An image state outside a metal in a pressing field

The image charge is 1, so v = 0.25/z. In atomic units H = −½ d²/dz² + V on the continuum z > 0, with a hard wall at 0 and V = −v + 0.0001z. Enclose E, the third level.

Bounds are rounded outwards (lower ones down, upper ones up), and coefficients so as to lower each tangent and raise the parabola; even an exact value may get a small safety margin. Gaps and percentages come from the printed numbers.

Since V ≥ −0.25/z, the Coulomb level with two nodes, n = 3, gives E ≥ −0.25²/(2·3²) = −1/288. V is convex in 1/z, so it lies above its tangent at z = 27, 0.00539 − 0.323/z. Hence E ≥ 0.00539 − 0.323²/(2·3²) ≥ −0.00041. V is concave in z², so it lies below the parabola −0.004068 + 0.000001661z² that touches at z = 55. Its frequency is ω = √0.000003322, so E ≤ −0.004068 + 5.5ω ≤ 0.005957.

Some values, each from the unrounded v:
z | V | tangent | parabola
1 | −0.250 | −0.318 | −0.00407
4 | −0.0621 | −0.0754 | −0.00404
10 | −0.0240 | −0.0269 | −0.00390
20 | −0.0105 | −0.0108 | −0.00340
30 | −0.00533 | −0.00538 | −0.00257
40 | −0.00225 | −0.00269 | −0.00141
60 | 0.00183 | 6.67e-6 | 0.00191
100 | 0.00750 | 0.00216 | 0.0125
200 | 0.0188 | 0.00378 | 0.0624

Temple's E ≥ ⟨H⟩ − variance/(ρ − ⟨H⟩) needs a floor ρ under all but three levels. The tangent at z = 40, with n = 4, gives 0.00799 − 0.4101²/(2·4²) ≥ 0.00273. Counting nodes in a staircase below V gives ρ = 0.00474.

Lehmann's and Ritz's bounds from z (1 + (α − 0.25)z)exp(−αz), with a geometric sequence of α chosen afresh in each row. The moments (uncertified) are Ritz's, and the variance is that of the mixture with the highest Temple bound. Gaps are relative to the last ⟨v⟩.
functions | first α | ratio | ⟨z⟩ | ⟨v⟩ | variance | lower | upper | gap/⟨v⟩ | seconds, given the α
3 | 0.11 | 1.2 | 39.5 | 0.0111 | 9.9e-7 | 0.00084 | 0.00112 | 0.028 | 0.02
4 | 0.08 | 1.2 | 40.6 | 0.0101 | 4.2e-7 | 0.001030 | 0.001066 | 0.0036 | 0.03
5 | 0.09 | 1.2 | 40.2 | 0.00991 | 7.5e-8 | 0.0010452 | 0.0010523 | 7.2e-4 | 0.03
7 | 0.1 | 1.2 | 40.1 | 0.00993 | 3.2e-9 | 0.00105001 | 0.00105067 | 6.6e-5 | 0.04
10 | 0.08 | 1.2 | 40.1 | 0.00993 | 2.5e-10 | 0.001050541 | 0.001050581 | 4.0e-6 | 0.05
14 | 0.06 | 1.2 | 40.1 | 0.00993 | 1.9e-11 | 0.0010505648 | 0.0010505695 | 4.7e-7 | 0.07
19 | 0.04 | 1.2 | 40.1 | 0.00993 | 4.7e-13 | 0.00105056890 | 0.00105056903 | 1.3e-8 | 0.09

So 0.00105056890 ≤ E ≤ 0.00105056903. Half of the variance comes from z < 9.5 with three functions, and from z < 60 with 19. Relative to ⟨v⟩, the earlier lower bounds fall short of the best upper one by 46% (Coulomb) and 15% (tangent).

Varying the pressing field:
the pressing field | tangent | parabola | lower | upper
0.000035 | −0.002303 | 0.001966 | −0.0017351 | −0.0017350
0.00007 | −0.00126 | 0.00424 | −0.0001861 | −0.0001860
0.0001 | −0.00041 | 0.005957 | 0.0010505 | 0.0010506
0.00014 | 0.00066 | 0.008056 | 0.0026064 | 0.0026065
0.00028 | 0.00406 | 0.014391 | 0.0075127 | 0.0075133